Exactly solvable pieces for the spin-3/2 Heisenberg model on the J₁–J₂ body-centred cubic lattice, J = (1, 1)

Spins 3/2 sit on the infinite J₁–J₂ body-centred cubic lattice. Its 3D cell has one site (A), and A(1,0,0) is A shifted by (1,0,0) cells. Each cell's seven bonds form two symmetry classes:
class 1, J₁ = 1: A–A(1,0,0), A–A(0,1,0), A–A(0,0,1), A–A(1,1,1) (first neighbours, making a connected net)
class 2, J₂ = 1: A–A(1,1,0), A–A(1,0,1), A–A(0,1,1) (second neighbours, making separate nets)
H = Σ J Sᵢ·Sⱼ counts each bond once, with ħ = 1. Bound the ground-state energy per site, e.

Decimal bounds are rounded outwards (lower ones down, upper ones up). Gaps and percentages come from the printed numbers.

Let cₖ be the mean of ⟨S·S⟩ over class k. The classes have 4 and 3 bonds per site, so e = 4c₁ + 3c₂. An operator inequality on a small piece, averaged over its symmetry copies, constrains c₁ and c₂ in any state. Minimizing e under such constraints gives a lower bound. A piece's sites are numbered as listed, and a sum of spins shares its letter with its quantum number.

Single bonds allow −15/4 ≤ c₁, c₂ ≤ 9/4, so e ≥ −105/4, with the optimum c = (−15/4, −15/4).

Stars.
(a) On the 14-arm star {A, A(1,0,0), A(−1,0,0), A(0,1,0), A(0,−1,0), A(0,0,1), A(0,0,−1), A(1,1,0), A(−1,−1,0), A(1,0,1), A(−1,0,−1), A(0,1,1), A(0,−1,−1), A(1,1,1), A(−1,−1,−1)}, K = S₂+…+S₁₅ and T = S₁+K give S₁·K = (1/2)T(T+1) − (1/2)K(K+1) − 15/8, with minimum −33 at (K, T) = (21, 39/2) (next −63/2 at (20, 37/2), then −30 at (19, 35/2)). Its eight class-1 and six class-2 bonds give 8c₁ + 6c₂ ≥ −33, which the last optimum's −105/2 violates.
By (a), e = (1/2)(8c₁ + 6c₂) ≥ −33/2, now at c = (−39/16, −9/4).

Simplices.
(b) On the tetrahedron {A, A(1,0,0), A(0,0,−1), A(0,−1,−1)}, T = S₁+S₂+S₃+S₄ gives S₁·S₂ + S₁·S₃ + S₁·S₄ + S₂·S₃ + S₂·S₄ + S₃·S₄ = (1/2)T(T+1) − 15/2, with minimum −15/2 at T = 0 (next −13/2 at 1, then −9/2 at 2). Its bonds 1–2, 1–3, 2–4, 3–4 (class 1) and 1–4, 2–3 (class 2) give 4c₁ + 2c₂ ≥ −15/2, which the last optimum's −57/4 violates.
The new optimum also rests on a piece of an earlier kind.
(c) On the six-arm star {A, A(1,1,0), A(−1,−1,0), A(1,0,1), A(−1,0,−1), A(0,1,1), A(0,−1,−1)}, K = S₂+…+S₇ and T = S₁+K give S₁·K = (1/2)T(T+1) − (1/2)K(K+1) − 15/8, with minimum −15 at (K, T) = (9, 15/2) (next −27/2 at (8, 13/2), then −12 at (7, 11/2)). Its six bonds of class 2 give 6c₂ ≥ −15, which the last optimum's −27/2 satisfies.
By (c) and (b), e = (1/6)(6c₂) + (4c₁ + 2c₂) ≥ −5/2 − 15/2 = −10, now at c = (−5/8, −5/2).

Complete multipartite pieces.
(d) On the complete multipartite graph of 1 + 1 + 2 + 2 sites {A, A(1,1,0), A(1,0,0), A(0,1,0), A(0,0,−1), A(1,1,1)}, K = S₃+S₄, L = S₅+S₆ and T = S₁+S₂+K+L give S₁·S₂ + S₁·K + S₁·L + S₂·K + S₂·L + K·L = (1/2)T(T+1) − (1/2)L(L+1) − (1/2)K(K+1) − 15/4, with minimum −63/4 at (K, L, T) = (3, 3, 0) (next −59/4 at (3, 3, 1)). Its eight class-1 and five class-2 bonds give 8c₁ + 5c₂ ≥ −63/4, which the last optimum's −35/2 violates.
By (c) and (d), e = (1/12)(6c₂) + (1/2)(8c₁ + 5c₂) ≥ −5/4 − 63/8 = −73/8, now at c = (−13/32, −5/2).

Pieces with weighted inner bonds.
(e) On the 6-site piece {A, A(1,1,0), A(1,0,0), A(0,1,0), A(0,0,−1), A(1,1,1)}, K = S₁+S₂, L = S₃+S₄, M = S₅+S₆, N = L+M and T = K+N give 4K·N + 3L·M + 5S₁·S₂ = 2T(T+1) − (1/2)N(N+1) − (3/2)M(M+1) − (3/2)L(L+1) + (1/2)K(K+1) − 75/4, with minimum −219/4 at (K, L, M, N, T) = (0, 3, 3, 0, 0), (1, 3, 3, 1, 0), (2, 3, 3, 2, 0), (3, 3, 3, 3, 0) and (3, 3, 3, 4, 1) (next −215/4 at (2, 3, 3, 3, 1)). Its eight class-1 and five class-2 bonds, counted with their weights, give 32c₁ + 17c₂ ≥ −219/4, which the last optimum's −111/2 violates.
By (c) and (e), e = (7/48)(6c₂) + (1/8)(32c₁ + 17c₂) ≥ −35/16 − 219/32 = −289/32, now at c = (−49/128, −5/2).

Trial states give upper bounds.
Point the spins in a plane, and turn them by 90°, 90° and 90° per cell along the three axes. Then c₁ = (9/4)cos 90° and c₂ = (9/4)cos 180°, so e ≤ −27/4 = −6.75.
Put A up, reversing with each step along the third axis. Then 2 of 4 and 2 of 3 bonds are antiparallel, so c = (0, −3/4) and e ≤ −9/4 = −2.25.
On each antiparallel bond of class 2, with i up and j down, now apply exp(−2iθ SˣᵢSʸⱼ), and write s = sin θ, u = cos θ. These gates commute, and a partner of spin S shortens a site's mean spin by u^(2S). Summing 2S over a site's partners gives m = 12. With g = uᵐ⁻¹, a gated bond's ⟨S·S⟩ is multiplied by gᵢgⱼ + s(gᵢ + gⱼ), and any other's by u^(2S) for each partner that its ends don't share:
  c₁ = 0
  c₂ = −(3/2)u²² + (3/4)u²⁴ − 3su¹¹
At s = 0.16, c ≈ (0, −0.99449) and e ≤ −2.9834.

Each row keeps the pieces above it, except in the last column. Gaps run from the exact fractions above to the −27/4 of the coplanar state, relative to its magnitude.
pieces added | inequalities kept for these pieces (the strongest for each left side) | e ≥ | gap | e ≥ from these and single bonds
single bonds | 4 | −26.2500 | 289% | −26.2500
stars | 6 | −16.5000 | 144% | −16.5000
simplices | 1 | −10.0000 | 48% | −11.2500
complete multipartite pieces | 9 | −9.1250 | 35% | −9.3750
pieces with weighted inner bonds | 138 | −9.0313 | 34% | −9.2500
The last column also rests on:
  4c₂ ≥ −12, from equal weights on the square {A, A(1,−1,0), A(1,0,1), A(0,−1,−1)} (opposite corners first)
  24c₁ + 18c₂ ≥ −111/2, from weights 4 (3–5, 3–6, 4–5, 4–6), 3 (1–3, 1–4, 1–5, 1–6, 2–3, 2–4, 2–5, 2–6) and 2 (1–2) on the 6-site piece {A, A(1,1,0), A(1,0,0), A(0,1,0), A(0,0,−1), A(1,1,1)}
  for simplices, e = c₂ + (4c₁ + 2c₂) ≥ −15/4 − 15/2 = −45/4
  for complete multipartite pieces, e = (1/8)(4c₂) + (1/2)(8c₁ + 5c₂) ≥ −3/2 − 63/8 = −75/8
  for pieces with weighted inner bonds, e = (1/6)(24c₁ + 18c₂) ≥ −37/4
Of the inequalities kept in all rows together, 147 aren't printed above, as no bound in the table needs them.

So −9.0313 ≤ e ≤ −6.7500. The coplanar state, with c = (0, −9/4), leaves slack 3/2 in (c) and 33/2 in (e). Multiplied by 7/48 and 1/8, that is 10% and 90% of the gap of 73/32. With e ≤ −27/4, single bonds and the lettered inequalities force −1.768 ≤ c₁ ≤ 0.188; −2.500 ≤ c₂ ≤ 0.108.

Varying J₂ alone also uses:
  32c₁ + 15c₂ ≥ −201/4, from weights 7 (1–2), 4 (1–3, 1–4, 1–5, 1–6, 2–3, 2–4, 2–5, 2–6) and 2 (3–5, 3–6, 4–5, 4–6) on the 6-site piece {A, A(1,1,0), A(1,0,0), A(0,1,0), A(0,0,−1), A(1,1,1)}
  80c₁ + 39c₂ ≥ −513/4, from weights 15 (1–2), 10 (1–3, 1–4, 1–5, 1–6, 2–3, 2–4, 2–5, 2–6) and 6 (3–5, 3–6, 4–5, 4–6) on the 6-site piece {A, A(1,1,0), A(1,0,0), A(0,1,0), A(0,0,−1), A(1,1,1)}
  16c₁ + 4c₂ ≥ −30, from weights 2 (1–2, 1–3, 1–4, 1–5, 1–6, 1–7, 1–8, 1–9) and 1 (2–3, 4–5, 6–7, 8–9) on the four-triangle windmill {A, A(1,0,0), A(1,1,1), A(−1,0,0), A(−1,−1,−1), A(0,1,0), A(0,0,−1), A(0,−1,0), A(0,0,1)}
The bound is then a broken line:
J₂ | optimal c | e ≥
0 to 1/3 | (−39/16, 9/4) | −39/4 + (27/4)J₂
1/3 to 5/8 | (−249/112, 39/28) | −249/28 + (117/28)J₂
5/8 to 13/20 | (−3/4, −7/4) | −3 − (21/4)J₂
13/20 to 17/24 | (−45/112, −69/28) | −45/28 − (207/28)J₂
17/24 to 2 | (−49/128, −5/2) | −49/32 − (15/2)J₂